Weighted cluster bounds for the Hubbard model on the diamond chain at n = 1/2

Spin-½ electrons move on an infinite one-dimensional lattice with sites A, B and C in each cell. Each cell's bonds, with the far end's cell offset in brackets, are A–B, A–C, B–A(1), C–A(1). Coordination numbers are 4 for A, and 2 for B and C.

  H = −Σ_bonds t T_ij + Σ_sites U d_i,

with T_ij = Σ_σ (c†_iσ c_jσ + h.c.), n_i = n_i↑ + n_i↓ and d_i = n_i↑ n_i↓. Here t = 1 and U = 4. There are n = 1/2 electrons per site, or 3/2 per cell, and e is the ground-state energy per site. How well do clusters of 2 to 8 sites, and stars, bound e from below?

Bounds are rounded outwards (lower ones down, upper ones up), and levels are rounded down unless marked “about”. Unless stated otherwise, gaps and percentages come from the printed numbers.

Single bonds. Sharing each site's terms equally among its bonds writes H − μ Σ n_i, with μ = −1.2, as a sum of two-site operators h.
  4 per cell (1 = A, 2 = B): h = −T_12 + d_1 + 2 d_2 + 0.3 n_1 + 0.6 n_2. Its covalent and two ionic singlets form [[0.9, −√2, −√2], [−√2, 1.6, 0], [−√2, 0, 3.2]]. With N = 0 to 4 electrons the lowest levels are 0, 0.45 − 0.05√409 ≥ −0.5612, −0.5587, 2.85 − 0.05√569 ≥ 1.6573 and 4.8.
A cell has ⟨Σ n_i⟩ = 1.5, so e ≥ [4 × (−0.5612) − 1.2 × 1.5]/3 ≥ −1.3483.

Stars. Give each site its own terms, with μ = −0.5, and half of each of its bonds. Its neighbours then enter through a single orbital 2, with hopping ½√(Σt²).
  A: Σt² = 4 × 1², so h = −T_12 + 4 d_1 + 0.5 n_1, with lowest levels 0, 0.25 − 0.25√17 ≥ −0.7808, −1.3253, 2.75 − 0.25√97 ≥ 0.2877 and 5 for N = 0 to 4.
  B and C: Σt² = 2 × 1², so h = −√0.5 T_12 + 4 d_1 + 0.5 n_1, with lowest levels 0, −0.5, −0.8490, 2.75 − 0.25√89 ≥ 0.3915 and 5 for N = 0 to 4.
So e ≥ [−1.3253 + 2 × (−0.8490) − 0.5 × 1.5]/3 ≥ −1.2578.

Upper bounds come from trial states. Uncorrelated sites, filled at random so as to minimize just the on-site terms, have energy 0. A Hartree–Fock state with no appreciable local spins and about equal densities on equivalent sites gives e ≤ −0.8387. Matrix-product states of bond dimension 16, 40 and 100 give e ≤ −0.9191, −0.9253 and −0.9265. A gap is the distance from a lower bound to −0.9265, relative to the energy 0.9265 gained over the uncorrelated sites.

Anderson's clusters. Averaging a ground state over the lattice's symmetries keeps its energy and gives equivalent terms equal means. The equivalent sites are B ~ C. So if a cluster operator h has the same total coefficient, for each type of term, as one cell of H − μ Σ n_i, then 3e − 1.5μ = ⟨h⟩, which is at least the lowest level λ of h over all sectors of particle number and Sᶻ. Each bound has its own best μ, and a cluster's means refer to a mixture of the lowest states of h with the right density. The table gives the lower bound on e when each total is shared equally, and when the shares are optimized. Sites are named by position, so B1 is site B of cell 1.
row | sites | shape | bonds | largest sector | equal weights | optimized | gap | seconds
(a) | A0 B0 C0 | path | 2 | 9 | −1.2313 | −1.2313 | 33% | <0.1
(b) | A0 B0 A1 | path | 2 | 9 | −1.2255 | −1.2255 | 32% | <0.1
(c) | A0 B0 C0 A1 | 4-ring | 4 | 36 | −1.1743 | −1.1743 | 27% | <0.1
(d) | A0 B0 C0 A1 B1 | 4-ring, one dangling site | 5 | 100 | −1.0731 | −1.0601 | 14% | 0.2
(e) | A0 B0 C0 A1 B1 C1 | 4-ring, two dangling sites | 6 | 400 | −1.0376 | −1.0057 | 8.5% | 0.4
(f) | A0 B0 C0 A1 B1 C1 A2 | two 4-rings | 8 | 1225 | −1.0293 | −0.9875 | 6.6% | 1
(g) | A0 B0 C0 A1 B1 C1 A2 B2 | two 4-rings, one dangling site | 9 | 4900 | −1.0366 | −0.9871 | 6.5% | 6
With equal weights (g) loses to some smaller cluster. Optimized, (e) with 6 sites beats every equal-weight row.

Number the sites as listed, from 1. Row (d) has bonds 12 13 24 34 45. Its optimized weights, at μ = −0.46, round to
  h = −1.25(T_12 + T_13)/2 − 1.84(T_24 + T_34)/2 − 0.91 T_45 + 1.06 d_1 + 2.94 d_4 + 6.6(d_2 + d_3)/2 + 1.4 d_5 + 0.05 n_1 + 0.41 n_4 + 0.56(n_2 + n_3)/2 + 0.36 n_5.
With 0, 1, 2, … electrons the lowest levels are about 0.00, −1.45, −2.491, −2.490, −2.11, −1.30, 0.28, 2.36, 5.37, 9.76, 14.76. The proved minimum gives e ≥ [−2.4907 − 0.46 × 1.5]/3 ≥ −1.0603. A separate certificate, not shown, has less rounded coefficients, and its own minimum over all particle numbers gives −1.0601.

Row (e) has bonds 12 13 24 34 45 46. Its optimized weights, at μ = −0.5, round to
  h = −0.87(T_12 + T_13)/2 − 1.81(T_24 + T_34)/2 − 1.32(T_45 + T_46)/2 + 0.17 d_1 + 3.83 d_4 + 5.69(d_2 + d_3)/2 + 2.31(d_5 + d_6)/2 + 0.25 n_1 + 0.25 n_4 + 0.69(n_2 + n_3)/2 + 0.31(n_5 + n_6)/2.
The levels are about 0.00, −1.40, −2.258, −2.267, −2.20, −1.77, −1.05, −0.07, 1.18, 2.90, 5.71, 9.83, 15.00. The proved minimum gives e ≥ [−2.2671 − 0.5 × 1.5]/3 = −1.0057.

Row (g) has bonds 12 13 24 34 45 46 57 67 78. In its certificate, at μ = −0.51, h is the sum over rows of the coefficient times the average of the operators.
operators | equal share | mean at equal shares (uncertified) | optimized coefficient, rounded
T_ij, total −4:
  T_12, T_13 | 2/9 | 0.96 | −0.47
  T_24, T_34 | 2/9 | 0.83 | −1.42
  T_45, T_46 | 2/9 | 0.68 | −1.47
  T_57, T_67 | 2/9 | 0.96 | −0.59
  T_78 | 1/9 | 0.90 | −0.05
d_i on A, total 4:
  d_1 | 1/3 | 0.03 | 0.36
  d_4 | 1/3 | 0.06 | 3.09
  d_7 | 1/3 | 0.07 | 0.55
d_i on B and C, total 8:
  d_2, d_3 | 2/5 | 0.02 | 3.79
  d_5, d_6 | 2/5 | 0.02 | 4.15
  d_8 | 1/5 | 0.01 | 0.06
n_i on A, total 0.51:
  n_1 | 1/3 | 0.56 | 0.07
  n_4 | 1/3 | 0.61 | 0.35
  n_7 | 1/3 | 0.68 | 0.09
n_i on B and C, total 1.02:
  n_2, n_3 | 2/5 | 0.49 | 0.5
  n_5, n_6 | 2/5 | 0.44 | 0.54
  n_8 | 1/5 | 0.36 | −0.02
The levels are about 0.00, −1.20, −1.97, −2.12, −2.196, −2.198, −2.155, −1.85, −1.37, −0.79, −0.15, 0.87, 2.79, 4.96, 7.15, 10.64, 15.06. The proved minimum gives e ≥ [−2.1981 − 0.51 × 1.5]/3 = −0.9877. A separate certificate with less rounded coefficients gives −0.9871. Equal weights let ⟨T_57⟩ exceed ⟨T_45⟩ by 0.28, and the optimum brings both to about 0.83.

Reweighting (g) gains 0.0495, or 45% of its gap at equal weights. By the unrounded bounds of separate runs, reweighting only T_ij gives 31% of that gain, only n_i gives 11% and only d_i gives 10%. Reweighting all but T_ij gives 16%, all but n_i gives 85% and all but d_i gives 60%.

The gap 0.0606 of (g) splits among the terms of H by the difference of their uncertified means:
term | coefficient per site | mean in the bound | in the best trial state | part of the gap
T_ij | −4/3 | 0.82639 | 0.77691 | 0.066
d_i on A | 4/3 | 0.05846 | 0.05512 | −0.004
d_i on B and C | 8/3 | 0.01382 | 0.01343 | −0.001

Result: −0.9871 ≤ e ≤ −0.9265, a gap of 6.5%. The lower bound comes from the separate certificate for row (g). The best mean-field energy found, −0.8387, is too high by 0.0878 to 0.1484.